Ground-state bootstrap of coupled anharmonic modes

On the whole of ℝ², with ħ = 1, H = ½(p_x² + p_y²) + V and
  V = −x² + x⁴ − 0.5y² + 0.25y⁴ + 0.1x²y − 0.1x³y.
Bound the ground energy E₀ on both sides.

Bounds, including derived ones, are rounded outwards (lower ones down, upper ones up). Widths, growth factors and percentages come from the printed numbers, and keep two significant digits.

The partial derivatives of V are
  V_x = 4x³ − 0.3x²y + 0.2xy − 2x
  V_y = −0.1x³ + y³ + 0.1x² − y
Stationarity, ⟨[H, O]⟩ = 0, gives
  O = xp_x: ⟨p_x²⟩ = 4⟨x⁴⟩ − 0.3⟨x³y⟩ + 0.2⟨x²y⟩ − 2⟨x²⟩
  O = yp_y: ⟨p_y²⟩ = −0.1⟨x³y⟩ + ⟨y⁴⟩ + 0.1⟨x²y⟩ − ⟨y²⟩
  O = p_x: 4⟨x³⟩ − 0.3⟨x²y⟩ + 0.2⟨xy⟩ − 2⟨x⟩ = 0
  O = p_y: −0.1⟨x³⟩ + ⟨y³⟩ + 0.1⟨x²⟩ − ⟨y⟩ = 0
So E₀ = ⟨ε⟩, with ε = 3x⁴ − 0.3x³y + 0.75y⁴ + 0.25x²y − 2x² − y².

Every state has ⟨O†O⟩ ≥ 0, and the ground state also has ⟨O†[H, O]⟩ ≥ 0, as O cannot lower its energy. For O = ∂_x + W, with a polynomial W, these are ⟨P⟩ ≥ 0 and ⟨N⟩ ≥ 0, where
  P = xV_x + W² − W_x, N = ½V_xx − 2WV_x + 0.5|∇W|², and likewise in the other variables.

From below:
  O = ∂_x + 0.8x − 0.1y: P₁ = 4x⁴ − 0.3x³y + 0.2x²y − 1.36x² − 0.16xy + 0.01y² − 0.8
  O = ∂_y − 0.1 − 0.1x + 0.4y + 0.2x² − 0.1y²: P₂ = 0.04x⁴ − 0.1x³y − 0.04x²y² + 1.01y⁴ − 0.04x³ + 0.26x²y + 0.02xy² − 0.08y³ − 0.03x² − 0.08xy − 0.82y² + 0.02x + 0.12y − 0.39
  ε − 0.5P₁ − 0.5P₂ = 0.98x⁴ − 0.1x³y + 0.02x²y² + 0.245y⁴ + 0.02x³ + 0.02x²y − 0.01xy² + 0.04y³ − 1.305x² + 0.12xy − 0.595y² − 0.01x − 0.06y + 0.595
This equals −0.27 + vᵀGv, where the positive pivots of G's Gaussian elimination show that it is a sum of squares:
  v = (y², xy, x², y, x, 1), G = [0.245, 0, −0.001, 0.02, −0.0026, −0.305; 0, 0.022, −0.05, −0.0024, 0.00085, 0.0472; −0.001, −0.05, 0.98, 0.00915, 0.01, −0.665; 0.02, −0.0024, 0.00915, 0.015, 0.0128, −0.03; −0.0026, 0.00085, 0.01, 0.0128, 0.025, −0.005; −0.305, 0.0472, −0.665, −0.03, −0.005, 0.865], pivots ≈ 0.25, 0.022, 0.87, 0.013, 0.012, 0.021
Hence E₀ ≥ −0.27.

From above:
  O = ∂_x + 2.9x: N₃ = −23.2x⁴ + 1.74x³y − 1.16x²y + 17.6x² − 0.3xy + 0.1y + 3.205
  O = ∂_y + 1.8y: N₄ = 0.36x³y − 3.6y⁴ − 0.36x²y + 5.1y² + 1.12
  −ε − 0.14N₃ − 0.22N₄ − 0.01V_x + 0.02V_y = 0.248x⁴ − 0.0228x³y + 0.042y⁴ − 0.042x³ − 0.0054x²y + 0.02y³ − 0.462x² + 0.04xy − 0.122y² + 0.02x − 0.034y − 0.6951
This equals −1.05 + vᵀGv:
  v = (y², xy, x², y, x, 1), G = [0.042, 0, −0.003, 0.01, 0.0033, −0.065; 0, 0.006, −0.0114, −0.0033, −0.0013, 0.015; −0.003, −0.0114, 0.248, −0.0014, −0.021, −0.24; 0.01, −0.0033, −0.0014, 0.008, 0.005, −0.017; 0.0033, −0.0013, −0.021, 0.005, 0.018, 0.01; −0.065, 0.015, −0.24, −0.017, 0.01, 0.3549], pivots ≈ 0.042, 0.0060, 0.23, 0.0036, 0.013, 0.0090
Hence E₀ ≤ 1.05.

Give weight 1 to x and y and weight 2 to each momentum. Both conditions, for all O up to a total weight, and stationarity, for products of two such O, form a semidefinite program in the moments. Its least and greatest ⟨H⟩ bound E₀, and its duals are checked exactly. The width between the bounds is relative to the zero-point energy, E₀ − min V ≈ 1.08.

constraints | free moments | lower | upper | width | seconds
⟨V⟩ with position moments only | 14 | −0.5994 | none | — | 0.02
weight 2, without ⟨O†[H, O]⟩ ≥ 0 | 11 | −0.177 | none | — | 0.03
weight 2 (8 operators) | 17 | −0.177 | 1.001 | 1.1 | 0.04
weight 3 (16 operators) | 35 | 0.466 | 0.640 | 0.16 | 0.1
weight 4 (30 operators) | 52 | 0.48209 | 0.4896 | 0.0070 | 0.6
weight 5 (50 operators) | 85 | 0.48219953 | 0.482234 | 3.2×10⁻⁵ | 4
weight 6 (80 operators) | 115 | 0.48220014 | 0.48220048 | 3.1×10⁻⁷ | 16

Trial states give E₀ ≤ 0.4839 (Hartree product) and E₀ ≤ 0.48220016 (44 oscillator states a variable). The bootstrap's upper bound passes the first at weight 5.

With constraints left out at weight 5, each bound's distance from the opposite end of the best interval, [0.48220014, 0.48220016], grows by the factor in brackets:

restriction | lower | upper
momenta appear in no product | 0.459 (×37000) | 0.840 (×11000)
⟨O†O⟩ only without momenta | 0.4808 (×2200) | 0.4878 (×170)
⟨O†[H, O]⟩ ≥ 0 only to weight 4, stationarity kept | 0.48209 (×170) | 0.4896 (×220)
⟨O†O⟩ only to weight 4 | 0.4821911 (×14) | 0.4844 (×65)
no O of weight 5 acts on y | 0.482144 (×89) | 0.4864 (×120)

The same constraints bound other means. The further columns are uncertified.

mean of | certified at weight 5 | a loose optimum at weight 2, without ⟨O†[H, O]⟩ ≥ 0 | Hartree product state
x | [−0.006369, −0.006335] | −0.0038 | −0.0039
y | [−0.07107, −0.07095] | −0.026 | −0.071
x² | [0.38537, 0.38539] | 0.66 | 0.38
y² | [0.67209, 0.67213] | 1.19 | 0.67
xy | [0.02416, 0.02420] | 0.085 | 0.00028
x⁴ | [0.37244, 0.37246] | 0.43 | 0.37
p_x² | [0.70424, 0.70427] | 0.38 | 0.70

The covariance of x and y is in [0.02370, 0.02376], so they are correlated. The variance of y is at least 0.667, so the dipole sum rule makes its polarizability at least 4 × 0.667² ≥ 1.779. A Gaussian with variances 0.34 and 0.58, centred at (0, −0.05), gives E₀ ≤ 0.5515, above the best upper bound by 6.4% of the zero-point energy.